Delsarte–Yudin bounds for 6 particles on a circle with the soft-core repulsion 1/(1 + (r/1.2)⁶)

N = 6 classical particles lie on the unit circle in ℝ², and r is the chord between two. The energy E sums 1/(1 + (r/1.2)⁶) over all 15 pairs, and E₀ is its minimum. Particles may coincide.

Bounds, including those on the energy's second difference in N, are rounded outwards (lower ones down, upper ones up). Gaps and the slack on the trial come from the printed bounds.

Write 1/(1 + (r/1.2)⁶) as f(t), with t = x·y = 1 − r²/2. For a pair at the angle θ put P_k(t) = cos kθ. By the addition theorem, each structure factor S_k = 1 + (1/3) Σ_pairs P_k(t) is a sum of squares. For h = Σ c_k P_k,
E = 18 c₀ − 3 h(1) + Σ_pairs (f − h) + 3 Σ_(k≥1) c_k S_k,
so E₀ ≥ 18 c₀ − 3 h(1) if h ≤ f and c₁, c₂, … ≥ 0. Numerically f = 0.448 + 0.539 P₁ + 0.118 P₂ − 0.0563 P₃ − 0.0533 P₄ − 0.0113 P₅ + 0.00854 P₆ + … The negative P₃ term rules out h = f.

Linear programs find h, and interval arithmetic proves h ≤ f. The dual optimum (uncertified) gives a particle w partners at each contact point t, and its first negative S_k shows the least degree worth trying next.
degree | t (w) with w ≥ 0.01 | f(t) | lower bound | next S_k ≤ −0.002 (k ≤ 30) | seconds
1 | −0.2 (5) | 0.178 | 2.66 | S₂ = −3.6 | 0.03
2 | −1 (1.2), −0.178 (3.1), 1 (0.73) | 0.045, 0.186, 1 | 4.064 | S₅ = −1.9 | 0.01
5 | −0.942 (1.4), −0.142 (2.9), 1 (0.71) | 0.048, 0.2, 1 | 4.089 | S₆ = −0.82 | 0.03
6 | −1 (0.56), −0.828 (0.89), −0.166 (2.8), 1 (0.76) | 0.045, 0.058, 0.191, 1 | 4.0982 | S₉ = −2.1 | 0.03
9 | −0.941 (1.1), −0.671 (0.37), −0.175 (2.8), 1 (0.77) | 0.049, 0.074, 0.187, 1 | 4.0997 | S₁₂ = −0.56 | 0.04
12 | −1 (0.08), −0.932 (1.1), −0.643 (0.34), −0.174 (2.7), 1 (0.77) | 0.045, 0.049, 0.078, 0.187, 1 | 4.0998 | S₁₃ = −0.61 | 0.05
16 | −1 (0.03), −0.943 (1), −0.757 (0.27), −0.51 (0.2), −0.169 (2.7), 1 (0.77) | 0.045, 0.048, 0.064, 0.098, 0.189, 1 | 4.1001 | S₁₇ = −0.15 | 0.07
22 | −1 (0.03), −0.94 (1), −0.766 (0.27), −0.5 (0.2), −0.174 (2.7), 1 (0.77) | 0.045, 0.049, 0.063, 0.1, 0.187, 1 | 4.1001 | – | 0.08

The best of 300 descents puts the particles on 3 sites, to within r = 0.02: 3 sites holding 2. Pairs of sites lie at t = −1/2 (×3). Its S_k start 0, 0, 6.0, 0, 0, 6.0. Its verified energy gives 4.1001 ≤ E₀ ≤ 4.1950. Random positions average 6.725, so the correlation energy (the amount that the upper bound saves) is 2.530. Relative to the correlation energy, the gap is 61% at degree 1, 5.2% at 2, 4.2% at 5, 3.8% at 6, 3.8% at 9, 3.8% at 12, 3.8% at 16 and 3.8% at 22.

A short certificate is exactly
h = 0.3936 + 0.473 P₁ + 0.128 P₂ + 0.005 P₅,
with h ≤ f proved on 14 subintervals. It has h(1) = 0.9996 against f(1) = 1, so E₀ ≥ 4.086. Its slack on the trial is 0.109. From unrounded values, the S_k supply under 0.1% of that. The table shares out the rest, assigning the trial's pairs to the nearest local minimum of f − h.
t | P₁, P₂, P₅ | f | h | pairs | share of slack
−0.958 | −0.958, 0.836, −0.116 | 0.0474 | 0.0468 | 0 | 0%
−0.146 | −0.146, −0.957, −0.669 | 0.1987 | 0.1987 | 12 | 98.9%
1 | 1, 1, 1 | 1.0000 | 0.9996 | 3 | 1.1%

The same h gives E₀ ≥ 0.1968N² − 0.4998N for every N.
N | lower | trial's sites × occupancy | upper
4 | 1.1496 | 4×1 | 1.1764
5 | 2.421 | 1×2 + 3×1 | 2.681
6 | 4.086 | 3×2 | 4.1950
7 | 6.144 | 3×2 + 1×1 | 6.367
8 | 8.596 | 4×2 | 8.706
With the best bounds for 6, this puts E₀(7) − 2E₀(6) + E₀(5) between 0.17 and 0.85.

Must particles come close? If all pairs have r ≥ r₀, h ≤ f is only needed there, and degree 30 gives E ≥ 4.1184 for r₀ = 0.1, E ≥ 4.1712 for r₀ = 0.2 and E ≥ 4.2564 for r₀ = 0.3. The last exceeds the upper bound, so every ground state has a pair with r < 0.3.